Fermions at fillings 2/7, 3/7 and 3/5 of the lowest Landau level, with V₃ = 1, V₅ = 0.3 and V₇ = 0.2

Spin-polarized fermions on the infinite plane are confined to the lowest Landau level, with ν particles per flux quantum. A pair with relative angular momentum m costs Vₘ, with V₃ = 1, V₅ = 0.3 and V₇ = 0.2, and all others zero. We bound e, the least energy per particle, in this projected model.

Bounds are rounded outwards: lower ones down, and upper ones (the trial states' energies) up. Gaps and percentages come from the printed numbers.

The guiding centres Rⱼ have a structure factor s = ⟨|Σⱼ exp(ik·Rⱼ)|²⟩/N ≥ 0, averaged over angles and without the mean density's peak. Write x = k² and [f] = ∫s f exp(−x/2) dx. A particle has on average aₘ = 2ν − 2(−1)ᵐ + [Lₘ] ≥ 0 partners of relative angular momentum m, with Laguerre's Lₘ(x). The statistics make aₘ = 0 for even m. Pairs of holes can't be negative in number either, so aₘ ≥ 8 − 4/ν for odd m. With U = L₃ + 0.3L₅ + 0.2L₇ = 3/2 − (59/10)x + (51/10)x² − (11/6)x³ + (17/48)x⁴ − (3/80)x⁵ + (7/3600)x⁶ − (1/25200)x⁷, e = ½ΣVₘaₘ = 1.5ν + 1.5 + [U]/2. Since s ≥ 0, any W ≤ U has [W] ≤ [U]. A certificate is a W whose moment the constraints bound from below. Interval arithmetic proves each inequality for all x > 0.

Those are the pair constraints. For three-fermion operators O, ⟨O†O + OO†⟩ ≥ 0 gives matrix conditions on the same unknowns. T2 is for a pair with odd m and a hole with angular momentum j about it, up to some m + j. Its diagonal is aₘ/4 + [ψ] ≥ 1, where ψ = 2(i!/(i + l)!) xˡ Lᵢ⁽ˡ⁾(x)² exp(−x/2), i = min(m, j) and l = |m − j|. T1 is for three particles, up to some total angular momentum, and starts with 3a₁ + a₃ ≥ 16 − 16/(3ν).

ν = 2/7. No short certificate was found that gains much.

ν = 3/7. Use T2 for m = 1 and j = 1, with ψ = 2(1 − x)² exp(−x/2). The optimum with pair constraints alone violates it, with a₁/4 + [ψ] = 0.772.
W = −1.38L₀ + 0.43L₁ − 0.62L₂ + 0.2L₃ − 0.57L₄ − 0.14L₆ + 0.15L₇ − 0.02L₈ + 1.72ψ = −1.95 + 2.44x − 2.95x²/2 + 0.75x³/6 + 1.18x⁴/24 − 1.19x⁵/120 + 0.35x⁶/720 + 0.01x⁷/5040 − 0.02x⁸/40320 + 1.72ψ ≤ U

x | 0.5 | 0.9 | 2 | 4 | 7 | 10.3 | 15
U | −0.383 | −0.804 | 0.019 | 1.748 | −2.560 | −48.92 | −306
W | −0.411 | −0.809 | −0.204 | 0.823 | −3.186 | −49.21 | −312

So [W] = −5.3 + 3.9ν + 0.2a₃ + 0.15a₇ + 1.72(a₁/4 + [ψ] − 1), and e ≥ 15/7 − 127/70 = 23/70.

ν = 3/5. Use T2 for m = 1 and j = 1, with ψ = 2(1 − x)² exp(−x/2). The optimum with pair constraints alone violates it, with a₁/4 + [ψ] = 0.866.
W = −1.528L₀ + 0.461L₁ − 0.691L₂ + 0.116L₃ − 0.629L₄ − 0.118L₆ + 0.2L₇ + 1.844ψ = −2.189 + 2.397x − 1.687x²/2 − 2.24x³/6 + 4.601x⁴/24 − 3.492x⁵/120 + 1.282x⁶/720 − 0.2x⁷/5040 + 1.844ψ ≤ U

x | 0.5 | 1.3 | 2 | 4 | 7.9 | 10 | 15
U | −0.383 | −0.697 | 0.019 | 1.748 | −8.674 | −41.55 | −306
W | −0.519 | −0.698 | −0.154 | 0.424 | −8.676 | −43.08 | −307

So [W] = −9727/3750 + 0.116(a₃ − 4/3) + 0.2(a₇ − 4/3) + 1.844(a₁/4 + [ψ] − 1), and e ≥ 2.4 − 9727/7500 = 8273/7500.

Upper bounds come from Hartree–Fock states. Uniform occupation gives 2νΣVₘ, and each density wave adds its direct energy less its exchange. Laughlin's 1/p state has aₘ = 0 for m < p, so its energy is at most the largest that the constraints then allow. Three crystals that converged poorly are left out.

State | ν = 2/7 | ν = 3/7 | ν = 3/5
uniform occupation | 0.858 | 1.286 | 1.800
stripes | 0.485 (period 6.7) | 0.816 (period 6.7) | 1.489 (period 6.8)
triangular crystal of 2-particle bubbles | 0.278 | 1.047 | 1.590 (of holes)
triangular crystal of 3-particle bubbles | 0.333 | 0.874 | 1.489 (of holes)
triangular crystal of 4-particle bubbles | 0.509 | 0.865 | 1.506 (of holes)
Laughlin fluid | 1.911 (1/3 with quasiholes) | – | –
domains of Laughlin's 1/3 and 2/3 | – | 2.153 | 2.395

Optimized lower bounds follow, first from the pair constraints up to a given m, and last with one group of them left out.

Constraints | ν = 2/7 | ν = 3/7 | ν = 3/5 | Time
m ≤ 7 | 0 | 0.002 | 1.000 | 0.02 s
m ≤ 11 | 0 | 0.170 | 1.070 | 0.05 s
m ≤ 15 | 0 | 0.173 | 1.072 | 0.07 s
m ≤ 19 | 0 | 0.173 | 1.072 | 0.09 s
pairs and T1 to 15 | 0 | 0.315 | 1.128 | 0.2 s
pairs and T2 to 4 | 0 | 0.434 | 1.224 | 0.07 s
pairs and T2 to 10 | 0.012 | 0.498 | 1.251 | 0.5 s
pairs and T1 to 15 and T2 to 16 | 0.034 | 0.575 | 1.302 | 1.3 s
m ≤ 19 without aₘ ≥ 0 | −0.988 | −0.190 | 1.072 | –
m ≤ 19 without hole pairs | – | – | 0.767 | –

With gaps relative to the best trial energy:
At ν = 2/7, 0.034 ≤ e ≤ 0.278 (88%); T1 and T2 close 12% of the gap that pairs leave.
At ν = 3/7, 0.575 ≤ e ≤ 0.816 (30%); T1 and T2 close 63% of the gap that pairs leave.
At ν = 3/5, 1.302 ≤ e ≤ 1.489 (13%); T1 and T2 close 55% of the gap that pairs leave.

The first amplitudes at the relaxations' optima are uncertified, and 0 means under 0.0005. They're left out for ν = 2/7.

m | 1 | 3 | 5 | 7
ν = 3/7: aₘ with pair constraints | 2.42 | 0 | 1.16 | 0
with T1 and T2 | 1.67 | 0.47 | 2.04 | 0.37
in the best trial state | 1.80 | 1.01 | 1.09 | 1.45
ν = 3/5: aₘ with pair constraints | 2.88 | 1.33 | 1.82 | 1.33
with T1 and T2 | 2.37 | 1.53 | 2.63 | 1.46
in the best trial state | 2.46 | 1.95 | 1.96 | 2.18